Bottom of the lowest band, from local energies, in an orthorhombic lattice with space group Pnma

A particle in the infinite continuum has H = −∇² + V, where

V = 1.5 C₁ + 1.5 C₂ + 1.5 C₃
C₁ = cos x cos z
C₂ = sin y sin z
C₃ = sin 2x sin y

The coordinates are the phases bᵢ·r of the cell's reciprocal basis, so ∇² = ∂x² + 1.5∂y² + 2∂z², with energies in units of ħ²b₁²/2m. Reciprocal vectors G = (h, j, l) have integer entries, and |G|² = h² + 1.5j² + 2l². Bound the least energy E₀, which is measured from V's mean.

Bounds are rounded outwards (lower ones down, upper ones up). Percentages come from the printed numbers.

Term by term V ≥ −(1.5×1 + 1.5×1 + 1.5×1) = −4.5, and subdividing the cell proves V ≥ v = −3.37. To improve on E₀ ≥ −3.37, write H = (∇ + ∇S)†·(∇ + ∇S) + ε, with S real and periodic. Here ε = V + ∇²S − |∇S|² is the local energy of exp(−S). The first term is nonnegative and annihilates exp(−S), so min ε ≤ E₀ ≤ max ε (Barta).

Build S from C₁, C₂ and C₃. Each symmetrized wave C below has −∇²C = tC, so its coefficient in ∇Cᵢ·∇Cⱼ is that in CᵢCⱼ times (tᵢ + tⱼ − t)/2.

wave | t | size at most
C₁ | 3 | 1
C₂ | 3.5 | 1
C₃ | 5.5 | 1
C₄ = cos 2x | 4 | 1
C₅ = sin x sin y cos z | 4.5 | 1
C₆ = sin 2x sin z | 6 | 1
C₇ = cos 2y | 6 | 1
C₈ = cos 2z | 8 | 1
C₉ = cos x sin y sin 2z | 10.5 | 1
C₁₀ = sin 2x cos 2y sin z | 12 | 1
C₁₁ = cos 2x cos 2z | 12 | 1
C₁₂ = sin 3x sin y cos z | 12.5 | 1
C₁₃ = cos 2y cos 2z | 14 | 1
C₁₄ = cos 4x | 16 | 1
C₁₅ = cos 4x cos 2y | 22 | 1

C₁² = 1/4 + (1/4) C₄ + (1/4) C₈ + (1/4) C₁₁, so |∇C₁|² = 3/4 + (1/4) C₄ − (1/4) C₈ − (3/4) C₁₁
C₁C₂ = (1/2) C₉, so ∇C₁·∇C₂ = −C₉
C₁C₃ = (1/2) C₅ + (1/2) C₁₂, so ∇C₁·∇C₃ = C₅ − C₁₂
C₂² = 1/4 − (1/4) C₇ − (1/4) C₈ + (1/4) C₁₃, so |∇C₂|² = 7/8 − (1/8) C₇ + (1/8) C₈ − (7/8) C₁₃
C₂C₃ = (1/2) C₆ − (1/2) C₁₀, so ∇C₂·∇C₃ = (3/4) C₆ + (3/4) C₁₀
C₃² = 1/4 − (1/4) C₇ − (1/4) C₁₄ + (1/4) C₁₅, so |∇C₃|² = 11/8 − (5/8) C₇ + (5/8) C₁₄ − (11/8) C₁₅

For S = s₁C₁ + s₂C₂ + s₃C₃, ε has mean −0.75 s₁² − 0.875 s₂² − 1.375 s₃², and its terms include C₁ times 1.5 − 3 s₁, C₂ times 1.5 − 3.5 s₂ and C₃ times 1.5 − 5.5 s₃.

The coefficients 0.5, 3/7 and 3/11 would make ∇²S cancel V. Tuned for a term-by-term estimate, S = 0.3 C₁ + 0.42 C₂ + 0.27 C₃ gives
ε = −0.3220875 + 0.6 C₁ + 0.03 C₂ + 0.015 C₃ − 0.0225 C₄ − 0.162 C₅ − 0.1701 C₆ + 0.0676125 C₇ + 0.00045 C₈ + 0.252 C₉ − 0.1701 C₁₀ + 0.0675 C₁₁ + 0.162 C₁₂ + 0.15435 C₁₃ − 0.0455625 C₁₄ + 0.1002375 C₁₅.
The waves add up to at most 2.0195 in size, so E₀ ≥ −2.342.

Tuned for the true minimum, S = 0.31 C₁ + 0.31 C₂ + 0.24 C₃ gives
ε = −0.2353625 + 0.57 C₁ + 0.415 C₂ + 0.18 C₃ − 0.024025 C₄ − 0.1488 C₅ − 0.1116 C₆ + 0.0480125 C₇ + 0.0120125 C₈ + 0.1922 C₉ − 0.1116 C₁₀ + 0.072075 C₁₁ + 0.1488 C₁₂ + 0.0840875 C₁₃ − 0.036 C₁₄ + 0.0792 C₁₅.
At (0, π/2, π), ε ≈ −0.993, and subdivision proves −0.997 ≤ ε ≤ 0.79 everywhere.

Since min ε is concave in S, it can be maximized numerically, and then proved by subdivision. The listed waves join S in order of their terms' sizes in the last ε above. The shortfall is measured from the upper end of −0.4386 ≤ E₀ ≤ −0.4385, which Ritz's method and a Schur complement give in 567 fully symmetric functions (the ground state is positive, so it has that symmetry).

waves in S | rounded coefficients of C₁, C₂, C₃ | E₀ ≥ | relative shortfall | time
C₁, C₂ and C₃ | 0.31, 0.31, 0.24 | −0.997 | 127% | 66 ms
+ C₅, C₉ | 0.39, 0.36, 0.23 | −0.824 | 88% | 0.2 s
+ C₆, C₁₀, C₁₂ | 0.43, 0.38, 0.24 | −0.743 | 69% | 0.3 s
+ C₄, C₇, C₈, C₁₁, C₁₃, C₁₄, C₁₅ | 0.45, 0.40, 0.26 | −0.529 | 21% | 4.8 s
+ 15 more from the previous row's ε | 0.47, 0.41, 0.27 | −0.473 | 7.9% | 0.96 s

The dual of the first row minimizes the energy over densities subject only to the uncertainty relation ⟨−∇²⟩ ≥ (9/4) ⟨C₁⟩²/⟨3/4 + (1/4) C₄ − (1/4) C₈ − (3/4) C₁₁⟩ and those for other mixtures of C₁, C₂ and C₃. These means are uncertified:

mean of | relaxed density | ground state
C₁ | −0.34 | −0.22
C₂ | −0.29 | −0.20
C₃ | −0.43 | −0.15
−∇² | 0.61 | 0.42

Second-order perturbation theory gives −1.5²×(1/4)/3 − 1.5²×(1/4)/3.5 − 1.5²×(1/4)/5.5 ≈ −0.4505, which is provably too low, by about 2.7% of |E₀|.